Twelve s and d bosons between the U(5) and SU(3) limits: the lowest L = 6 level

In the interacting boson model of a nucleus, twelve bosons occupy one s and five d states. With n_d the number of d bosons, d̃_m = (−1)^m d_(−m) and T_k = [d† × d̃] coupled to rank k,
H = 25 n_d − Q·Q + 5 T₃·T₃, Q = d†s + s†d̃ − (√7/2) T₂,
in units of the quadrupole strength. Bound E, the lowest energy with angular momentum L = 6.

After allowing for any numerical error, bounds are rounded outwards (lower ones down, upper ones up), and gaps come from the printed numbers. In the pair matrices, diagonal elements are rounded down, and the others away from zero.

Q is a generator of SU(3), and Q·Q = C/2 − 3L(L + 1)/8, with the Casimir C = λ² + μ² + λμ + 3λ + 3μ. Also T₃·T₃ = τ(τ + 3)/2 − L(L + 1)/10, with τ the d bosons' seniority. So at L = 6, H = f − 0.5 C, with f = 25 n_d + 2.5 τ(τ + 3) − 5.25, and E is at least the sum of the parts' minima. This L allows τ = 3, 4, 5, 6, 7, … with n_d = τ, τ + 2, …, and f is least at n_d = 3, τ = 3. With C ≤ 24·27 (at λ = 24, μ = 0), E ≥ 114.75 − 324 ≥ −209.25.

H is also a sum over 66 pairs, once one-body terms are shared among 11 partners. On the pair states (s², d²) of spin 0, (sd, d²) of spin 2 and d² of spin 4, the pair Hamiltonian, rounded so that its lowest eigenvalues can only fall, is [−0.9091, −4.4722; −4.4722, −12.1819], [0.2045, 3.7417; 3.7417, 14.0681] and 5.3181, with lowest eigenvalues ≥ −13.7407, −0.7409 and 5.3181. So E ≥ 66·(−13.7407) ≥ −906.89. Fixing ⟨L·L⟩ = 42 gives −276.76. That optimum is no state, since its unrounded moments give ⟨|d†s − s†d̃|²⟩ ≈ −150 and ⟨T₃·T₃⟩ ≈ −33.

Squares of one-body operators can't be negative, so they can be subtracted from H first, as can any multiple of L·L − 42, which vanishes in this sector. The best choice, rounded, is O₁†·O₁ + 3.4 T₃·T₃ + 0.68 (L·L − 42), with O₁ = −0.5 d†s + 0.7 s†d̃ + 0.1 (√7/2) T₂. The pair matrices become [−0.7037, −2.9069; −2.9069, 4.1963], [−1.0662, 3.7043; 3.7043, 11.4488] and −2.0787, with lowest eigenvalues ≥ −2.0554, −2.0805 and −2.0787. So E ≥ 66·(−2.0805) ≥ −137.32. Unrounded, the bound is −136.63. Reoptimized, it falls to −146.47 without the squares of rank 2 and −160.86 without T₃·T₃, while any other one kind can be left out to these digits.

The lowest L = 6 states of the three symmetry limits, and diagonalization (243 states), give upper bounds. The relaxations' moments are uncertified.
source | bound on E | ⟨n_d⟩ | ⟨n_d²⟩ | ⟨Q·Q⟩ | ⟨T₃·T₃⟩
U(5) vibrator | ≤ −11.24 | 3.00 | 9.00 | 110.25 | 4.80
O(6) γ-soft rotor | ≤ −34.44 | 5.77 | 36.00 | 202.67 | 4.80
SU(3) rotor | ≤ −54.84 | 7.96 | 65.89 | 308.25 | 10.90
diagonalization | ≤ −94.59 | 5.58 | 33.80 | 270.53 | 7.29
with squares (30 ms) | ≥ −136.63 | 5.55 | 38.52 | 275.42 | 0.00
pairs and L·L (20 ms) | ≥ −276.76 | 7.96 | 95.48 | 308.25 | −33.48
So −136.63 ≤ E ≤ −94.59, with the lower bound from the unrounded squares, which aren't printed. Relative to the quadrupole energy 270.53, the gaps are 42% for the separate Casimirs, 67% for pairs with ⟨L·L⟩ fixed and 16% with squares. Those last two fix only the mean of L·L, and mixing 7/100 of the true L = 24 level into the L = 0 one meets that at the energy (7/100)·351.00 + (93/100)·(−146.00) ≈ −111.21, which no positivity condition could exclude.

Two lower bounds and the upper bound, for even L up to 8:
L | Casimirs | with squares | E ≤
0 | −324.00 | −164.30 | −146.00
2 | −289.75 | −160.45 | −137.36
4 | −251.50 | −151.33 | −119.71
6 | −209.25 | −136.63 | −94.59
8 | −163.00 | −115.76 | −63.13
E(2) − E(0) lies between −14.45 and 26.94, so these bounds don't order the two.